Rydberg blockade on a 48-site patch of the square lattice, at detuning Δ = 6

48 atoms sit on a square grid of spacing 1 (dots are empty):
  .  .  .  .  .  1  .  .  .
  .  .  2  3  4  5  .  .  .
  6  7  8  9 10 11 12  .  .
  . 13 14 15 16 17 18 19 20
  . 21 22 23 24 25 26 27 28
  . 29 30 31 32 33 34 35 36
 37 38 39 40 41 42 43  .  .
  .  . 44 45 46 47  .  .  .
  .  .  .  .  . 48  .  .  .
A radius of 2.1 blockades 209 pairs. No such pair may be doubly excited. In units of half the Rabi frequency, H = −Σ σˣᵢ − Δk on the allowed configurations, where k counts excited atoms and Δ = 6. Bound the lowest energy E₀.

Bounds, including those on Hψ/ψ, ⟨k⟩ and the cliques' levels, are rounded outwards (lower ones down, upper ones up). Widths come from the printed bounds.

Keeping the blockade only inside the cliques {1,4,5,11}, {2,7,8,9,14}, {3,10,15}, {6}, {12,17,18,19,26}, {13,21,22,29}, {16,23,24,25,32}, {20,27,28,36}, {30,38,39,40,44}, {31,41,45}, {33,34,35,43}, {37}, {42,46,47,48} enlarges the space, which can only lower the energy. Each clique is then a superatom whose drive grows as √size, with lowest level −(6 + √(36 + 4×5))/2 > −6.742, −(6 + √(36 + 4×4))/2 > −6.606, −(6 + √(36 + 4×3))/2 > −6.465 and −(6 + √(36 + 4×1))/2 > −6.163, so E₀ ≥ −4×6.742 − 5×6.606 − 2×6.465 − 2×6.163 = −85.254. Keeping it inside the larger parts {1…24} and {25…48}, with 2483 and 2275 states, certified diagonalization gives E₀ ≥ −43.608 − 43.301 = −86.909.

Off-diagonal elements are ≤ 0, so E₀ ≥ min Hψ/ψ for any ψ > 0 (Barta). The N(k) configurations with k excitations leave at most F(k) atoms free to be excited. Take ψ = 1.77ᵏ. Then Hψ/ψ (last column) is lowest for an excited set that leaves the most free:
k | N | F | −k/1.77 − 6k − 1.77F ≥
0 | 1 | 48 | −84.96
1 | 48 | 44 | −84.45
2 | 919 | 40 | −83.93
3 | 9172 | 36 | −83.42
4 | 52,444 | 32 | −82.9
5 | 178,535 | 28 | −82.39
6 | 366,427 | 24 | −81.87
7 | 452,610 | 21 | −83.13
8 | 332,970 | 15 | −79.07
9 | 143,182 | 11 | −78.56
10 | 34,534 | 7 | −78.04
11 | 4207 | 4 | −79.3
12 | 196 | 1 | −80.55
13 | 2 | 0 | −85.35
So this ψ gives E₀ ≥ −85.35. From above, ψ = 43ᵏ weights the rows by N×1849ᵏ, mostly k = 12 (5.0%) and k = 13 (94.9%). The unrounded weights give ⟨k⟩ ≥ 12.948, so E₀ ≤ −(6 + 2/43)⟨k⟩ ≤ −78.29.

Now let ψ be any function of k. Barta gives E₀ ≥ −81.02 if every ratio r(k) = ψ(k+1)/ψ(k) has F(k)r(k) ≤ 81.02 − 6k − k/r(k−1). Rounding each down:
  r(0) = 81.02/48 → 1.687
  r(1) = (81.02 − 6 − 1/1.687)/44 → 1.691
  r(2) = (81.02 − 12 − 2/1.691)/40 → 1.695
  r(3) = (81.02 − 18 − 3/1.695)/36 → 1.701
  r(4) = (81.02 − 24 − 4/1.701)/32 → 1.708
  r(5) = (81.02 − 30 − 5/1.708)/28 → 1.717
  r(6) = (81.02 − 36 − 6/1.717)/24 → 1.73
  r(7) = (81.02 − 42 − 7/1.73)/21 → 1.665
  r(8) = (81.02 − 48 − 8/1.665)/15 → 1.881
  r(9) = (81.02 − 54 − 9/1.881)/11 → 2.021
  r(10) = (81.02 − 60 − 10/2.021)/7 → 2.295
  r(11) = (81.02 − 66 − 11/2.295)/4 → 2.556
  r(12) = (81.02 − 72 − 12/2.556)/1 → 4.325
and finally 81.02 − 78 − 13/4.325 ≈ 0.014 ≥ 0. This is a tridiagonal eigenproblem with squared off-diagonals (k+1)F(k) = 48, 88, 120, 144, 160, 168, 168, 168, 135, 110, 77, 48, 13. Rayleigh's upper bound replaces F(k) by its mean (k+1)N(k+1)/N(k), giving 48, 76.6, 89.8, 91.5, 85.1, 73.9, 60.5, 47.1, 34.8, 24.1, 14.7, 6.71, 1.72.

Barta's and Rayleigh's bounds, each optimized separately, with parameters counted after symmetry and widths relative to the 0.3 that driving provably gains below −78:
  ψ(k), from the two tridiagonal eigenvalues (13 parameters, 0.9 s): [−81.02, −78.30], 907%

Elsewhere ψ(k) gives [−9.95, −8.55] at Δ = −4, [−24.01, −17.12] at Δ = 0, [−38.45, −28.24] at Δ = 2 and [−260.67, −260.08] at Δ = 20. For large Δ the ends approach −13Δ − 13/Δ and −13Δ − 1.72/Δ.